A one-dimensional complex ABC with contact forces

The real line holds one particle A of mass 3 and charge −1, one particle B of mass 1 and charge −1 and one particle C of mass 1 and charge 6. H = Σpᵢ²/2mᵢ + Σgᵢⱼδ(xᵢ − xⱼ) over three pairs (ħ = 1), with the charges' products g(AB) = 1, g(AC) = −6 and g(BC) = −6. Is ABC stable, and where is the bottom E of its spectrum?

Decimal bounds, including those on the margin of stability, are rounded outwards (lower ones down, upper ones up). Percentages come from the printed bounds.

A pair of reduced mass μ has the cusp exp(−κ|x|), with κ = −μg: κ(AB) = −1 × 3/4 = −3/4, κ(AC) = 6 × 3/4 = 9/2 and κ(BC) = 6 × 1/2 = 3. So AC is bound at −½ × 9/2 × 6 = −27/2 and BC is bound at −½ × 3 × 6 = −9.

Hall–Post: the internal kinetic energy is the sum of the pairs' relative ones with weights (mᵢ + mⱼ)/5, and each weight divides that pair's energy. Dropping the AB repulsion leaves E ≥ −(27/2)/(4/5) − 9/(2/5) = −315/8 = −39.3750.

Barta: E is at least the least Hψ/ψ of any positive ψ. The product ψ of the three cusps cancels every δ, and decays in each gap at the rate a = Σκ of the pairs spanning it. With vᵢ = −∂ᵢ ln ψ/mᵢ, the three orderings up to reflection have
ordering | a | v | Hψ/ψ = −Σ½mv² | probability
ABC | 15/4, 15/2 | −5/4, −15/4, 15/2 | −75/32 − 225/32 − 225/8 = −75/2 | 1/6
ACB | 15/4, 9/4 | −5/4, 3/2, 9/4 | −75/32 − 9/8 − 81/32 = −6 | 5/9
BAC | 9/4, 15/2 | −9/4, −7/4, 15/2 | −81/32 − 147/32 − 225/8 = −141/4 | 5/18
The least value, in ABC, proves E ≥ −75/2 = −37.5000. The probabilities go as 1/Πa, and averaging gives E ≤ −155/8 = −19.3750.

The v need not be a gradient. Squaring ∂ᵢ + mᵢvᵢ proves E ≥ −max Σ½mv² whenever the separation speeds of two neighbours, before and after their exchange, add up to at least −2g: −2 for AB, 12 for AC and 12 for BC. The optimum rounds to this, with v reversed and negated in mirror images.
ordering | v | Σ½mv²
ABC | −0.84, −3.29, 5.8 | 23.29045
ACB | −2.38, 2.11, 5.02 | 23.32285
BAC | −1.86, −1.41, 6.1 | 23.31695
In BAC, for instance, BA has 0.45 − 2.45 = −2 with ABC and AC has 7.51 + 4.49 = 12 with BCA. Hence E ≥ −23.32285.

For an upper bound, let the rate in a gap depend freely on the two groups that it separates: a = 5 for A–BC, 3.3 for B–AC and 6.7 for C–AB.
ordering | probability | v | Σ½mv² | contacts Σga
ABC | 0.2200 | −5/3, −1.7, 6.7 | 28.06 | 5 − 40.2 = −35.2
ACB | 0.4467 | −5/3, 1.7, 3.3 | 11.06 | −30 − 19.8 = −49.8
BAC | 0.3333 | −3.3, −17/15, 6.7 | 29.82 | 3.3 − 40.2 = −36.9
The unrounded entries give E ≤ −21.2380, and sums of 3, 8 and 24 such functions give −21.5573, −21.7929 and −21.8447 (0.77 s).

Against E ≤ −21.8447, relative gaps are 80% for Hall–Post, 72% for Barta and 6.7% for the unrounded v, whose bound is −23.3114 (9 ms). Dropping the AB repulsion lowers that to −25.045. Uncertified, the optimum's multipliers (and the trial state) give probability 0.330 (0.410) to ACB, 0.385 (0.360) to BAC and 0.285 (0.230) to ABC, while ⟨δ⟩ is 1.43 (2.02) for AB, 4.70 (4.57) for AC and 3.31 (3.05) for BC.

Thresholds are −27/2 for B + AC, −9 for A + BC and 0 for C + AB. So ABC is stable, by at least 8.3447 and at most 9.8114, against B + AC.